Building Bazley's bound for ¹Σ⁺, ³Σ⁺ and ³Π in NB¹⁰⁺ at R = 1.25 bohr

Two electrons move in the continuum around fixed nuclei: N and B are a distance R apart, where R = 1.25. In atomic units Ĥ = h₁ + h₂ + 1/r₁₂, with h = −∇²/2 − 7/r_N − 5/r_B. Energies omit the nuclear repulsion, 35/1.25 = 28. The point group is C∞v, of whose rotations about the z axis only multiples of 45° are used to sort the states. In each of the sectors ¹Σ⁺ (totally symmetric), ³Σ⁺ and ³Π (transforming like x), the levels are E₀ ≤ E₁ ≤ …, with each multiplet counted once. Which configurations carry the lower bound on E₀?

Bounds are rounded outwards (lower ones down, upper ones up). Gaps and percentages come from the printed numbers.

The states of h below −3.23 are counted by the eigenvalues above 1 of its Birman–Schwinger kernel. Expanding that in 1300 Sturmians, with a bound on the rest, shows that eigenvalue number 32 is at most 0.983, so there are only 31: 11×σ + 6×π + 3×δ + φ. Gaussian orbitals |i⟩ approximate those, and 2×π + 4×σ more, marked °, allow for correlation. Bounds on their residuals prove h ≥ Σ eᵢ|i⟩⟨i| − 3.23(1 − P), where P projects on all 39. These are the main ones used below, with their radius about the centre of charge, their mean inverse distance from each kind of centre (which shows where they sit) and their e:

orbital | √⟨r²⟩ | ⟨1/r_N⟩ | ⟨1/r_B⟩ | e
1σ | 0.571 | 7.00 | 0.80 | −28.527
2σ | 0.776 | 0.83 | 4.94 | −18.209
3σ | 0.652 | 1.79 | 1.49 | −11.107
1π | 0.839 | 1.70 | 0.89 | −10.090
4σ | 1.1 | 1.83 | 0.62 | −9.120
2π | 1.1 | 1.01 | 1.34 | −7.770
5σ | 1.4 | 0.67 | 1.36 | −7.093
3π | 1.7 | 0.85 | 0.61 | −5.339
4π | 1.4 | 0.86 | 0.89 | −4.970
8σ | 2.0 | 0.88 | 0.45 | −4.792
5π | 2.0 | 0.62 | 0.70 | −4.307
6π | 2.8 | 0.52 | 0.42 | −3.306
7π° | 1.2 | 1.54 | 2.12 | −2.006
12σ° | 1.1 | 3.54 | 1.05 | −1.931
8π° | 1.2 | 2.46 | 1.36 | −1.368
13σ° | 1.4 | 1.19 | 2.33 | −1.032
14σ° | 1.0 | 4.52 | 2.65 | 0.136
15σ° | 1.2 | 2.52 | 4.79 | 0.951

Without repulsion a configuration has its bare energy, the sum of its e. A state with an electron outside P is only known to lie above −28.527 − 3.23 = −31.757, a ceiling on every bound from these orbitals. Bazley's projection restores part of the repulsion: by Cauchy–Schwarz, 1/r₁₂ is at least the operator that is (Q r₁₂ Q)⁻¹ on a set Q of configurations and 0 elsewhere, so that replacement lowers every level. A bound is set either by an eigenvalue of the matrix inside Q or by something left outside. Q starts from the lowest configuration. Each later step adds the lowest one outside if that holds the bound down, and otherwise the one that gains most at that step. The first few give a certificate: with their bare energies D on a diagonal and a rounded matrix M ≥ Q r₁₂ Q, completing squares in D + M⁻¹ − x leaves as many negative ones as there are eigenvalues below x. That is done with the exact M⁻¹ and shown rounded, without terms under 0.0005, and rounding M and x can leave it a little below the table's row for the same configurations. The conclusions use each table's last row, and not these short certificates.

¹Σ⁺ has 15·16/2 (σ⊗σ) + 8·9/2 (π⊗π) + 3·4/2 (δ⊗δ) + 1·2/2 (φ⊗φ) = 163 configurations. From above, 128 correlated Gaussians give −52.8086, which leaves 4.2454 to recover from bare (1σ)².

added to Q | its bare energy | bound set by | E₀ ≥ | recovered
(1σ)² | −28.527 − 28.527 = −57.054 | Q's matrix | −53.858 | 75.3%
1σ 4σ | −28.527 − 9.120 = −37.647 | Q's matrix | −53.796 | 76.7%
1σ 3σ | −28.527 − 11.107 = −39.634 | Q's matrix | −53.757 | 77.7%
1σ 14σ° | −28.527 + 0.136 = −28.391 | Q's matrix | −53.716 | 78.6%
1σ 15σ° | −28.527 + 0.951 = −27.576 | Q's matrix | −53.675 | 79.6%
1σ 12σ° | −28.527 − 1.931 = −30.458 | Q's matrix | −53.636 | 80.5%
1σ 8σ | −28.527 − 4.792 = −33.319 | Q's matrix | −53.585 | 81.7%
all 163 |  | Q's matrix | −53.273 | 89.1%

For the first three, with x = −53.77:

rows of M | rows of M⁻¹, to four decimals | diagonal of D + M⁻¹ − x
0.314  −0.071  0.061 | 3.2927  0.2772  −0.2334 | 0.0087
−0.071  0.787  −0.067 | 0.2772  1.3033  0.0902 | 17.4263
0.061  −0.067  0.781 | −0.2334  0.0902  1.3064 | 15.4424

The quadratic form is about 17.426(v₂ + 0.016v₁ + 0.005v₃)² + 15.442(v₃ − 0.015v₁)² + 0.0008v₁². Outside Q nothing is below 1σ 2σ at −46.736, so E₀ ≥ −53.77, against the table's −53.757.

³Σ⁺ has 15·14/2 (σ⊗σ) + 8·7/2 (π⊗π) + 3·2/2 (δ⊗δ) = 136 configurations. From above, 128 correlated Gaussians give −45.8646, which leaves 0.8714 to recover from bare 1σ 2σ.

added to Q | its bare energy | bound set by | E₀ ≥ | recovered
1σ 2σ | −28.527 − 18.209 = −46.736 | Q's matrix | −45.941 | 91.2%
1σ 3σ | −28.527 − 11.107 = −39.634 | Q's matrix | −45.931 | 92.4%
1σ 5σ | −28.527 − 7.093 = −35.620 | Q's matrix | −45.927 | 92.8%
2σ 3σ | −18.209 − 11.107 = −29.316 | Q's matrix | −45.923 | 93.3%
1σ 13σ° | −28.527 − 1.032 = −29.559 | Q's matrix | −45.921 | 93.5%
2σ 4σ | −18.209 − 9.120 = −27.329 | Q's matrix | −45.919 | 93.8%
2σ 12σ° | −18.209 − 1.931 = −20.140 | Q's matrix | −45.917 | 94.0%
all 136 |  | Q's matrix | −45.908 | 95.0%

For the first three, with x = −45.928:

rows of M | rows of M⁻¹, to four decimals | diagonal of D + M⁻¹ − x
1.258  −0.125  −0.107 | 0.8116  0.1248  0.0506 | 0.0036
−0.125  0.812  0.003 | 0.1248  1.2507  0.0056 | 7.5447
−0.107  0.003  1.708 | 0.0506  0.0056  0.5886 | 10.8966

The quadratic form is about 10.897(v₃ + 0.005v₁ + 0.001v₂)² + 7.545(v₂ + 0.017v₁)² + 0.0013v₁². Outside Q nothing is below 1σ 4σ at −37.647, so E₀ ≥ −45.928, against the table's −45.927.

³Π has 15·8 (σ⊗π) + 8·3 (π⊗δ) + 3·1 (δ⊗φ) = 147 configurations. From above, 256 correlated Gaussians give −37.1520, which leaves 1.4650 to recover from bare 1σ 1π.

added to Q | its bare energy | bound set by | E₀ ≥ | recovered
1σ 1π | −28.527 − 10.090 = −38.617 | Q's matrix | −37.355 | 86.1%
1σ 2π | −28.527 − 7.770 = −36.297 | Q's matrix | −37.324 | 88.3%
1σ 3π | −28.527 − 5.339 = −33.866 | Q's matrix | −37.296 | 90.2%
1σ 8π° | −28.527 − 1.368 = −29.895 | Q's matrix | −37.288 | 90.7%
1σ 5π | −28.527 − 4.307 = −32.834 | Q's matrix | −37.278 | 91.4%
1σ 7π° | −28.527 − 2.006 = −30.533 | Q's matrix | −37.267 | 92.2%
1σ 6π | −28.527 − 3.306 = −31.833 | Q's matrix | −37.252 | 93.2%
all 147 |  | Q's matrix | −37.203 | 96.5%

For the first three, with x = −37.298:

rows of M | rows of M⁻¹, to four decimals | diagonal of D + M⁻¹ − x
0.793  −0.206  −0.181 | 1.3494  0.2096  0.1485 | 0.0304
−0.206  1.268  0.082 | 0.2096  0.8240  −0.0194 | 1.8250
−0.181  0.082  1.529 | 0.1485  −0.0194  0.6726 | 4.1046

The quadratic form is about 4.105(v₃ + 0.036v₁ − 0.005v₂)² + 1.825(v₂ + 0.115v₁)² + 0.0008v₁². Outside Q nothing is below 1σ 4π at −33.497, so E₀ ≥ −37.298, against the table's −37.296.

Taking out of the full Q every configuration with an orbital of one symmetry lowers the bounds by:

orbitals | ¹Σ⁺ | ³Σ⁺ | ³Π
σ | 3.781 (to bare (1σ)²) | 0.828 (to bare 1σ 2σ) | 1.414 (to bare 1σ 1π)
π | 0.082 | 0.001 | 1.414 (to bare 1σ 1π)
δ | under 0.001 | under 0.001 | 0.005
φ | under 0.001 | unused | under 0.001

The full bounds took 14 s. In the vector that attains each (uncertified), the slack comes from the projected repulsion and from replacing h by e. Those two parts reach from the unrounded bound up to that vector's own true energy, and so need not add up to the gap to the Gaussians' upper bound. That gap is also given relative to the ionization energy (the ion's ground energy, from a separate trial function, less this level's upper bound: −28.510 + 52.808 = 24.298 for ¹Σ⁺, −28.510 + 45.864 = 17.354 for ³Σ⁺, −28.510 + 37.152 = 8.642 for ³Π).

sector | leading weights | true − projected repulsion | ⟨h₁ + h₂⟩ − bare | gap
¹Σ⁺ | (1σ)² 0.996, 1σ 4σ 0.00091, 1σ 3σ 0.00083 | 4.1428 − 3.7023 = 0.4405 | 0.0510 | 0.4644 (1.9%)
³Σ⁺ | 1σ 2σ 0.999, 1σ 3σ 0.00028 | 0.8259 − 0.8248 = 0.0011 | 0.0446 | 0.0434 (0.25%)
³Π | 1σ 1π 0.971, 1σ 2π 0.023, 1σ 3π 0.0028 | 1.3618 − 1.3298 = 0.0320 | 0.0290 | 0.0510 (0.59%)